Casimir inequalities for the spin-(½, 3/2) Heisenberg bond-alternating chain

Each cell n ∈ ℤ has spins aₙ and bₙ of lengths ½ and 3/2 (ħ = 1), and

H = Σₙ [4 aₙ·bₙ + 3 bₙ·aₙ₊₁].

Bound the ground-state energy per cell, e, in exact rationals by adding angular momenta.

Bounds and percentage ranges are rounded outwards (lower ends down, upper ends up), but a fraction's decimal after ≈ is rounded to the nearest. The gap and percentages come from the printed bounds.

Averaged over n, let x = ⟨aₙ·bₙ⟩ and y = ⟨bₙ·aₙ₊₁⟩, so that e = 4x + 3y. A block here is two groups of spins, with one coupling inside each and one between them. The pairs in a group of total length A add up to [A(A + 1) − Σs(s + 1)]/2, and groups of lengths A ≥ B have a scalar product in [−B(A + 1), AB]. A block's lowest level is a linear inequality on the means, and a linear program combines these.

Single bonds give x ≥ −5/4 and y ≥ −5/4, so e ≥ −5 − 15/4 = −35/4 = −8.75.

Blocks of three spins:
- a₂·(b₁ + b₂) ≥ −½×(3 + 1), so x + y ≥ −2 (the last optimum had −5/2).
Then e = x + 3(x + y) ≥ −5/4 − 6 = −29/4 = −7.25. An optimal point is x = −5/4, y = −3/4. Such blocks of four, five or six gain nothing in x and y alone.

All two-group blocks of up to six among seven consecutive spins (ordered a₁, b₁, a₂, …), with 12 unknowns, stay at −29/4.

From above, take products of blocks in which two groups at full length are coupled to their least total spin. The projection theorem gives the moments, and a bond between blocks has their product. Periods of 1, 2, 3 and 4 cells were searched.
- Single spins, repeated every cell: point a₁ up and b₁ down. Then x = −3/4 and y = −3/4, so e ≤ −21/4 = −5.25.
- Pairs, repeated every cell: couple b₁ with a₁ to total spin 1, pointing up, so that ⟨a₁·b₁⟩ = −5/4, ⟨bᶻ₁⟩ = 5/4 and ⟨aᶻ₁⟩ = −1/4. Then x = −5/4 and y = −5/16, so e ≤ −95/16 = −5.9375.
- Up to five spins, repeated every two cells: couple b₁ + b₂ (spin 3) with a₁ + a₂ (spin 1) to total spin 2, pointing up, so that, for example, ⟨a₁·b₁⟩ = −1, ⟨bᶻ₁⟩ = 4/3 and ⟨aᶻ₁⟩ = −1/3. Then x = −1 and y = (−1 − 4/9)/2 = −13/18, so e ≤ −37/6 ≈ −6.1667.

Numerically, locally translation-invariant density matrices on 8 spins certify e ≥ −6.9314 (2 s for the best cluster tried), and a matrix-product state of bond dimension 32 certifies e ≤ −6.9290 (0.9 s). The gap between the rational bounds −29/4 and −37/6 is 1.08, about 16% of |e| ≈ 6.9290. By the numerical bounds, the rational lower bound's own error is 29 to 30% of that gap.

The matrix-product state has x = −1.065 and y = −0.890 (uncertified). Its excess over −29/4 is the sum of each inequality's slack times its multiplier:

inequality | slack | multiplier | product
x ≥ −5/4 | 0.185 | 1 | 0.185
x + y ≥ −2 | 0.045 | 3 | 0.135

These products, from the rounded means, add up to 0.320.

With coupling J on the y bonds, e = 4x + Jy. The inequalities above give:

J | optimal x, y | e ≥
0 to 4 | −5/4, −3/4 | −5 − (3/4)J
4 to 16 | −3/4, −5/4 | −3 − (5/4)J